Raising a 2-RDM bound without knowing the answer: the valence electrons of SiO²⁺ at 1.95 Å

SiO²⁺, with its nuclei 1.95 Å apart along z. We keep 8 electrons in 8 localized ROHF/cc-pVTZ orbitals of the triplet, and freeze the other 12. Filled in the mean field: 1 = s(O), 2 = s(Si), 3 = px(O). Half filled: 4 = pz(O), 5 = py(O). Empty: 6 = py(Si), 7 = px(Si), 8 = pz(Si).

H = Σ h_pq E_pq + ½ Σ (pq|rs)(E_pq E_rs − δ_qr E_ps), where E_pq = a_p†a_q + b_p†b_q, and a and b annihilate up and down electrons. Our bounds are for this finite model, defined by these rounded integrals, with h_pq = h_qp, (pq|rs) = (qp|rs) = (rs|pq) and all others zero. Repulsion integrals under 12 were replaced by their mean field. All energies are in millihartree.
h11 = −5936, h22 = −3298, h33 = −5214, h44 = −5100, h55 = −5314, h66 = −2725, h77 = −2760, h88 = −3116, h12 = −180, h14 = −10, h18 = 445, h24 = 608, h28 = −239, h37 = 364, h48 = −552, h56 = 249
(11|11) = 798, (11|22) = 288, (11|33) = 760, (11|44) = 726, (11|55) = 783, (11|66) = 255, (11|77) = 262, (11|88) = 358, (22|22) = 445, (22|33) = 276, (22|44) = 298, (22|55) = 274, (22|66) = 386, (22|77) = 385, (22|88) = 381, (33|33) = 783, (33|44) = 680, (33|55) = 728, (33|66) = 246, (33|77) = 259, (33|88) = 339, (44|44) = 735, (44|55) = 701, (44|66) = 260, (44|77) = 267, (44|88) = 352, (55|55) = 835, (55|66) = 249, (55|77) = 252, (55|88) = 342, (66|66) = 375, (66|77) = 332, (66|88) = 329, (77|77) = 372, (77|88) = 329, (88|88) = 370
(13|13) = 152, (14|14) = 145, (15|15) = 157, (18|18) = 36, (24|24) = 43, (26|26) = 79, (27|27) = 78, (28|28) = 65, (34|34) = 38, (35|35) = 39, (37|37) = 21, (45|45) = 40, (48|48) = 54, (56|56) = 12, (67|67) = 21, (68|68) = 21, (78|78) = 21
(11|12) = 23, (11|18) = −105, (11|24) = −116, (11|28) = 37, (11|37) = −84, (11|48) = 132, (11|56) = −63, (22|14) = −46, (22|24) = 27, (22|28) = 13, (22|37) = 18, (22|48) = −36, (22|56) = 13, (33|12) = 16, (33|14) = 21, (33|18) = −94, (33|24) = −106, (33|28) = 36, (33|37) = −90, (33|48) = 120, (33|56) = −58, (44|14) = 47, (44|18) = −73, (44|24) = −109, (44|28) = 27, (44|37) = −72, (44|48) = 125, (44|56) = −54, (55|12) = 15, (55|14) = 26, (55|18) = −99, (55|24) = −110, (55|28) = 35, (55|37) = −82, (55|48) = 126, (55|56) = −71, (66|14) = −33, (66|24) = 26, (66|28) = 14, (66|37) = 14, (66|48) = −27, (66|56) = 14, (77|14) = −32, (77|24) = 24, (77|28) = 13, (77|37) = 18, (77|48) = −25, (88|12) = 12, (88|14) = −50, (88|18) = −15
(12|14) = −32, (12|28) = 15, (13|17) = −25, (13|27) = 14, (13|34) = 14, (13|38) = −21, (13|78) = 14, (14|18) = 31, (14|28) = −13, (14|37) = −15, (14|56) = −13, (15|16) = −18, (15|26) = 14, (15|45) = 17, (15|58) = −24, (15|68) = 13, (18|24) = 19, (18|37) = 18, (18|48) = −33, (18|56) = 13, (23|27) = 13, (24|28) = −27, (24|37) = 18, (24|48) = −37, (24|56) = 13, (26|46) = 18, (27|47) = 18, (37|48) = −26, (37|56) = 13, (48|56) = −19

We want a good lower bound on the energy E of the lowest triplet, and will compare with a trial state only at the end. The variational 2-RDM (two-electron reduced density matrix) lower bound, or bootstrap, is a semidefinite program. Its unknowns are the one- and two-body moments (expectation values), and it minimizes ⟨H⟩ under conditions that the true state meets. The moments that it finds, the minimizer, need not be those of any state. They can be taken real, and averaged over spin rotations and the changes of orbitals' signs that leave H unchanged. For an open shell, averaging over rotations makes the program smaller but the bound weaker. We start with the sum rules ⟨N⟩ = 8, ⟨E_pq N⟩ = 8⟨E_pq⟩ and ⟨S²⟩ = 2, and with ⟨O†O⟩ ≥ 0 for every O that removes two electrons (the P condition), adds two (Q) or moves one (G). At each step we try further conditions, going on to larger ones, up to a limit, if none gains much. We shortlist them by their results, and from that list keep the cheapest that gains at least two thirds as much as the best.

For orbital 1, say, α1 = a1†a1, β1 = b1†b1, α1′ = 1 − α1, n1 = E11, m1 = 2 − n1, q1 = n1 − 1, S1 is its spin, and z1, s1 and d1 project on zero, single and double occupation. Numbers are computed in floating point unless they are called proved. Proved bounds are rounded outwards. Unproved energies and gains can be off by 1 in their last digit, as we round them so that they add up. Working uses the printed numbers, an expectation value given without working uses the unrounded moments, and a 0 may be a small number rounded.

Step 1. P, Q and G give −25154.038. We show a few of the moments, rounded, in units of 10⁻⁴.
moment | meaning | minimizer
m3 | holes in px(O) | 7565
q4 | excess electrons in pz(O) | 6243
m2 | holes in s(Si) | 1215
m3q4 | holes in px(O) times excess electrons in pz(O) | 6112
m3q5 | holes in px(O) times excess electrons in py(O) | 1217
m2m3 | holes in s(Si) times holes in px(O) | 1131
S3·S5 | spin correlation of px(O) and py(O) | 1567
S4·S5 | spin correlation of pz(O) and py(O) | 727
S3·S4 | spin correlation of px(O) and pz(O) | 347
E72² | a pair from s(Si) to px(Si) | −2447
E62² | a pair from s(Si) to py(Si) | −2435
E82² | a pair from s(Si) to pz(Si) | −2061

Erdahl's T1 condition is ⟨O†O + OO†⟩ ≥ 0 for any sum O of products of three annihilators. The three-body terms cancel. T2 is like T1, but for products of a creator followed by two annihilators. The negative eigenvalues of the whole T1 matrix, over spin orbitals, add up to −5149 in those units, with most weight on products of the orbitals 337 (8%), 248 (8%), 556 (7%) and 256 (7%). Those of T2 add up to −20343, led by 6†37 (3%), 7†56 (3%), 7†37 (3%) and 6†56 (3%).

To find the numbered tests, we scan thousands of simple inequalities at the minimizer, and pick a few that it breaks, favouring short ones with a large estimated gain.

(1) An odd number of electrons in s(O) and px(Si) leaves a net spin. With Y = m1 + 2 m3 − n7 − 1 and T = S1 + S7, Y + 2Tz is odd, so its square is at least 1, and averaging over rotations gives 3Y² + 4T² ≥ 3.
⟨Y²⟩ = ⟨1 − m1 + 3 n7 + 2 z1 + 8 z3 + 2 d7 + 4 m1m3 − 2 m1n7 − 4 m3n7⟩ = 10000 − 135 + 3(603) + 2(50) + 8(21) + 2(239) + 4(93) − 2(101) − 4(962) = 8742
⟨T²⟩ = ⟨¾ s1 + ¾ s7 + 2 S1·S7⟩ = ¾(35) + ¾(126) + 2(−5) ≈ 111
⟨3Y² + 4T² − 3⟩ = 3(8742) + 4(111) − 30000 = −3330, which is impossible.

(2) X = m3 − q5, or 3 less the electrons in px(O) and py(O), takes integer values, so X² ≥ X.
⟨X⟩ = ⟨m3 − q5⟩ = 7565 − 939 = 6626
⟨X²⟩ = ⟨1 + m3 + 2 z3 − s5 − 2 m3q5⟩ = 10000 + 7565 + 2(21) − 9011 − 2(1217) = 6162
⟨½X(X − 1)⟩ = ½(6162) − ½(6626) = −232, which is impossible.

Braces limit O to some orbitals. Three sets in braces give the orbitals for each of O's three factors. Doublet or quartet limits O to that spin. We can ask that a few orbitals have a positive reduced density matrix, with only the electron numbers and spins that the other orbitals can complete. Its higher moments are new unknowns, shared with any other condition on those orbitals.
A condition's cost is its number of Lagrange multipliers: one for an equation or inequality, and r(r + 1)/2 for each spin block with r rows, which makes 6304 for P, Q and G. Its least eigenvalue is that of its matrix at the current minimizer, in the moments' units, with a row for each distinct product of operators. Its gain is the rise in the bound when we add it and solve again. A density matrix has a row for each allowed state. Higher moments are chosen to make the least eigenvalue as large as possible, even where kept conditions share them.
To search for good orbitals for a type of condition, we estimate the gains of many choices, solve with up to three of the most promising, and list the best. Other candidates may just take the orbitals of a numbered test. In all we solve with 11 conditions, and list 7.
condition | cost | least eigenvalue | gain
(2) alone | 1 | – | 0.333
density matrix of {3,5} | 15 | −29 | 0.333
doublet T1 on {3,5}{3,5,6}{3,5,7} | 105 | −188 | 0.672
(1) for every choice of orbitals | 168 | – | 0.271
T1 on {3,5,6,7} | 220 | −188 | 0.704
T1 on {2,3,5}{3,5,6}{3,5,7} | 461 | −188 | 0.745
quartet T2 on {5,6,7}†{3,5,6,7}{4,5,6,7} | 465 | −105 | 0.693
We keep doublet T1 on {3,5}{3,5,6}{3,5,7}, and the bound rises to −25153.366.

Step 2. From here on we mostly pick moments that have changed a lot, or that a test below depends on.
moment | meaning | last minimizer | minimizer
m2 | holes in s(Si) | 1215 | 1204
n8 | electrons in pz(Si) | 537 | 529
q5n6 | excess electrons in py(O) times electrons in py(Si) | −327 | −28
S5·S7 | spin correlation of py(O) and px(Si) | −44 | 10
E53E76 | electrons from px(O) to py(O) and from py(Si) to px(Si) | −275 | −167

The negative eigenvalues of T1 add up to −3638, led by 248 (7%), 256 (6%), 237 (6%) and 258 (5%). Those of T2 add up to −18112, led by 7†37 (3%), 6†56 (3%), 2†24 (3%) and 8†48 (3%).

(3) W = S4·S8 − S7·S8 vanishes unless pz(Si) has an unpaired electron. If only orbital 4 has one too, W ≥ −¾, and if only 7 has, W ≥ −¼. If both have, W is 0 in the quartet and ±½√3 in the doublets. So, rounding down, W ≥ −⅞ s8.
⟨⅞ s8 + S4·S8 − S7·S8⟩ = ⅞(159) + (−184) − 37 ≈ −82, which is impossible.

(4) The spin of py(O) can couple to s(Si) only while that holds one electron, and S2·S5 is −¾ in a singlet and ¼ in a triplet. So S2·S5 ≤ ¼ s2.
⟨¼ s2 − S2·S5⟩ = ¼(310) − 206 = −128.5, which is impossible.

We solve with 13 conditions, and list 9.
condition | cost | least eigenvalue | gain
(3) alone | 1 | – | 0.180
(4) alone | 1 | – | 0.132
(4) for every choice of orbitals | 56 | – | 0.206
T1 on {5,6}{5,6}{1,2,4,8} | 146 | −138 | 0.363
quartet T2 on {3,4,7,8} | 300 | −104 | 0.719
(3) for every choice of orbitals | 336 | – | 0.671
T1 on {2,3,5}{3,5,6}{3,5,7} | 461 | −71 | 0.073
T1 on {2,4,6,7,8} | 875 | −89 | 1.494
doublet T1 on {1,4,5}{2,5,6}{4,6,8} | 946 | −123 | 0.648
The last addition has cut the gain of T1 on {2,3,5}{3,5,6}{3,5,7} from 0.745 to 0.073. We keep T1 on {2,4,6,7,8}, and the bound rises to −25151.872.

Step 3.
moment | meaning | last minimizer | minimizer
m2 | holes in s(Si) | 1204 | 1138
q4 | excess electrons in pz(O) | 6207 | 6482
s4 | pz(O) singly occupied | 3644 | 3314
s5 | py(O) singly occupied | 9112 | 9160
E41² | a pair from s(O) to pz(O) | −16 | −45

The negative eigenvalues of T1 add up to −2931, led by 237 (7%), 256 (6%), 248 (5%) and 148 (4%). Those of T2 add up to −14434, led by 7†37 (3%), 2†25 (3%), 6†56 (3%) and 8†48 (3%).

(5) An orbital that is empty or doubly occupied acts as a spin ½ (Anderson's pseudospin), which adding a pair flips. W = ¼[(n1 − 1)(n5 − 1) − (E15² + E51²)] is a product of the pseudospins of s(O) and py(O). It is ¼ or −¾ if neither is singly occupied, and otherwise 0. So W ≤ ¼(1 − s5).
⟨¼(1 − s5) − W⟩ = ⟨¼ − ¼ q5 − ¼ s5 + ¼ m1q5 + ½ E51²⟩ = 2500 − ¼(789) − ¼(9160) + ¼(49) + ½(−63) = −6.5, which is impossible.

(6) While s(Si) holds one electron, the other orbitals have spin ½ or 3/2, to make 1 in all. Then S2·S = ½(S² + S2² − (S − S2)²) is 1 or −½. So S2·S ≤ s2.
⟨S2·S⟩ = ⟨¾ s2 + S1·S2 + S2·S3 + S2·S4 + S2·S5 + S2·S6 + S2·S7 + S2·S8⟩ = ¾(284) + (−11) + 134 + (−112) + 180 + 17 + 18 + 19 = 458
⟨s2 − S2·S⟩ = 284 − 458 = −174, which is impossible.

Three-positivity is ⟨O†O⟩ ≥ 0 for every O with terms of degree one and three, with the three-body moments as new unknowns.
We solve with 15 conditions, and list 10.
condition | cost | least eigenvalue | gain
(5) alone | 1 | – | 0.039
(6) alone | 1 | – | 0.215
(6) for every choice of orbitals | 8 | – | 0.215
(5) for every choice of orbitals | 56 | – | 0.039
T1 on {1,2,4,8} | 220 | −44 | 0.655
quartet T2 on {3,4,7,8} | 300 | −100 | 0.567
quartet T2 on {1,2,8}†{1,4,5,7,8}{3,4,5,7,8} | 1035 | −61 | 1.002
three-positivity on {2,4,8} | 1094 | −51 | 1.621
doublet T1 on {5,6}{1,2,4,8}{3,5,6,7} | 1176 | −125 | 0.963
T1 on {5,6}{3,5,7}{1,2,4,8} | 1200 | −101 | 0.925
We keep three-positivity on {2,4,8}, and the bound rises to −25150.251.

Step 4.
moment | meaning | last minimizer | minimizer
n7 | electrons in px(Si) | 565 | 545
S2·S4 | spin correlation of s(Si) and pz(O) | −112 | −71
S3·S7 | spin correlation of px(O) and px(Si) | −237 | −265
S4·S8 | spin correlation of pz(O) and pz(Si) | −176 | −115
E81 | an electron from s(O) to pz(Si) | 195 | 238

The negative eigenvalues of T1 add up to −2985, led by 237 (7%), 256 (7%), 236 (5%) and 247 (5%). Those of T2 add up to −13457, led by 7†37 (4%), 6†56 (3%), 2†25 (3%) and 2†23 (2%).

(7) The spin of px(Si) can't pair fully with px(O) and pz(O) at once. They have spin j ≤ 1, and its product with a spin ½ is at least −(j + 1)/2. So S7·(S3 + S4) ≥ −s7.
⟨s7 + S3·S7 + S4·S7⟩ = 121 + (−265) + (−17) = −161, which is impossible.

(8) Let T = S2 + S4, the spin of s(Si) and pz(O), and R = S − T. They must couple to spin 1, so T·S = ½(S² + T² − R²) is 0 if T² = 0, and otherwise has these ranges: T² = ¾, −½ to 1; T² = 2, −1 to 2. So 4 T² − 3 T·S ≥ 0.
⟨T²⟩ = ⟨¾ s2 + ¾ s4 + 2 S2·S4⟩ = ¾(288) + ¾(3224) + 2(−71) = 2492
⟨T·R⟩ = ⟨S1·S2 + S2·S3 + S2·S5 + S2·S6 + S2·S7 + S2·S8 + S1·S4 + S3·S4 + S4·S5 + S4·S6 + S4·S7 + S4·S8⟩ = −14 + 135 + 186 + 14 + 17 + 3 + (−21) + 319 + 660 + (−6) + (−17) + (−115) = 1161
With T·S = T² + T·R, ⟨4 T² − 3 T·S⟩ = ⟨T² − 3 T·R⟩ = 2492 − 3(1161) = −991, which is impossible.

We solve with 13 conditions, and list 8.
condition | cost | least eigenvalue | gain
(8) for every choice of orbitals | 28 | – | 0.941
density matrix of {3,4,7} | 105 | −7.6 | 0.387
quartet T2 on {3,5,6,7}†{1,5,6,7}{3,5,6,7} | 820 | −121 | 0.706
T1 on {2,3,4,7,8} | 875 | −132 | 0.371
quartet T2 on {1,2,8}†{1,4,5,7,8}{3,4,5,7,8} | 1035 | −26 | 0.694
three-positivity on {2,3,7} | 1094 | −79 | 0.418
doublet T1 on {2,4,8}{3,5,6,7}{3,5,6,7} | 1176 | −130 | 0.756
T1 on {2,3,4}{3,5,6}{6,7,8} | 1407 | −94 | 0.543
We keep (8) for every choice of orbitals, and the bound rises to −25149.310.

Step 5.
moment | meaning | last minimizer | minimizer
m1 | holes in s(O) | 153 | 147
S2·S3 | spin correlation of s(Si) and px(O) | 135 | −17
S5·S6 | spin correlation of py(O) and py(Si) | −194 | −63
E42 | an electron from s(Si) to pz(O) | −935 | −914
E81E48 | electrons from s(O) to pz(Si) and from pz(Si) to pz(O) | −233 | −236

The negative eigenvalues of T1 add up to −2285, led by 247 (6%), 148 (5%), 178 (5%) and 246 (5%). Those of T2 add up to −9696, led by 7†37 (3%), 6†56 (3%), 1†18 (2%) and 1†15 (2%).

(9) This tests the amplitude for moving an electron from s(O) to pz(O) with the T2 operators u = b1†a1a4, v = b8†a1a8 and w = b2†a1a4, writing (u,v) for ⟨u†v + vu†⟩.
(u,u) = ⟨α1β1′α4 + α1′β1α4′⟩ = ⟨½ m1 − z1 + ⅔ S1·S4⟩ = ½(147) − 52 + ⅔(−22) ≈ 6.8
(v,v) = ⟨α1α8β8′ + α1′α8′β8⟩ = ⟨½ n8 − d8 + ⅔ S1·S8⟩ = ½(488) − 139 + ⅔(−15) = 95
(w,w) = ⟨α1β2′α4 + α1′β2α4′⟩ = ⟨¼ m1 + ¼ m2 − ¼ m1m2 − ¼ m1q4 + ¼ m2q4 + ⅓ S1·S2 + ⅓ S1·S4 + ⅓ S2·S4⟩ = ¼(147) + ¼(1040) − ¼(208) − ¼(102) + ¼(636) + ⅓(−12) + ⅓(−22) + ⅓(−73) ≈ 343
(u,v) = ⟨−a4†b8†b1a8⟩ = ⟨−⅙ E41n8 − ⅓ E81E48⟩ = −⅙(236) − ⅓(−236) ≈ 39
(u,w) = ⟨b2†b1α1′ − b2†b1α4⟩ = ⟨−⅓ E21 + ½ E21m1 − ⅓ E21q4 − ⅙ E41E24⟩ = −⅓(158) + ½(2) − ⅓(183) − ⅙(−206) ≈ −78
(v,w) = ⟨−a4†b8†b2a8⟩ = ⟨−⅙ E42n8 − ⅓ E82E48⟩ = −⅙(−177) − ⅓(119) ≈ −10.2
For O = 6u − 2v + w, (O,O) = 36(6.8) + 4(95) + 343 − 24(39) + 12(−78) − 4(−10.2) ≈ −863, which is impossible.

We solve with 6 conditions, and list 4.
condition | cost | least eigenvalue | gain
(9) with any coefficients | 6 | −22 | 0.431
T2 on {1,2,8}†{1}{4,8} | 99 | −25 | 0.566
quartet T2 on {1,2,8}†{1,3,4,8}{2,3,4,8} | 465 | −29 | 0.800
doublet T1 on {1,2,3,7}{1,2,4,8}{2,3,4,7,8} | 2211 | −70 | 1.162
We keep quartet T2 on {1,2,8}†{1,3,4,8}{2,3,4,8}, and the bound rises to −25148.510.

We stop here, at our limit of five steps.

How much is still missing? The bound has risen by 5.528, while the sum of T2's negative eigenvalues, in units of 10⁻³, has gone from −2034 to −877. But that sum can't see what T2 itself misses, so a small one doesn't mean a small gap. To know, we need an upper bound.
A configuration lists the number of electrons in each orbital. The upper bound comes from a trial state, here the lowest triplet eigenvector, at −25132.032. Its main configurations, with their weights rounded down, are 22121000 95.1%, 20121200 1.2%, 20121020 1.1%, 20121002 0.36%, 21111200 0.32%, 21111020 0.32%. So the gap was 22.006 and is now 16.478, with 25% of it closed.

T2′ extends T2 by letting each of its two squares add its own single annihilators, on any of the same orbitals, to O.
These five additions cost 2567. Leaving out each addition in turn would lose 0.870, 1.037, 0.951, 0.895 and 0.800. For comparison, P, Q and G would leave 14.655 with all of T1 at a cost of 15792, or 1.616 with all of T2′ at a cost of 164856.

For the member of the multiplet with Sz = S, which S₊ annihilates, instead of the average over rotations, P, Q and G alone would cost 18200 and leave an energy gap of 8.181.

For the conditions that we kept, the Lagrange multipliers write H as a constant plus terms with nonnegative expectation values (a sum-of-squares certificate, too long to print). Rounding them and the trial state, checking in exact arithmetic and rounding the result outwards proves −25148.511 ≤ E ≤ −25132.032.
Evaluating the certificate in the trial state shows where the remaining gap is, rounded so as to add up: 1.213 in P, 2.686 in Q, 10.160 in G, 0.097 in doublet T1 on {3,5}{3,5,6}{3,5,7}, 0.691 in T1 on {2,4,6,7,8}, 0.772 in three-positivity on {2,4,8}, 0.153 in (8) for every choice of orbitals and 0.706 in quartet T2 on {1,2,8}†{1,3,4,8}{2,3,4,8}.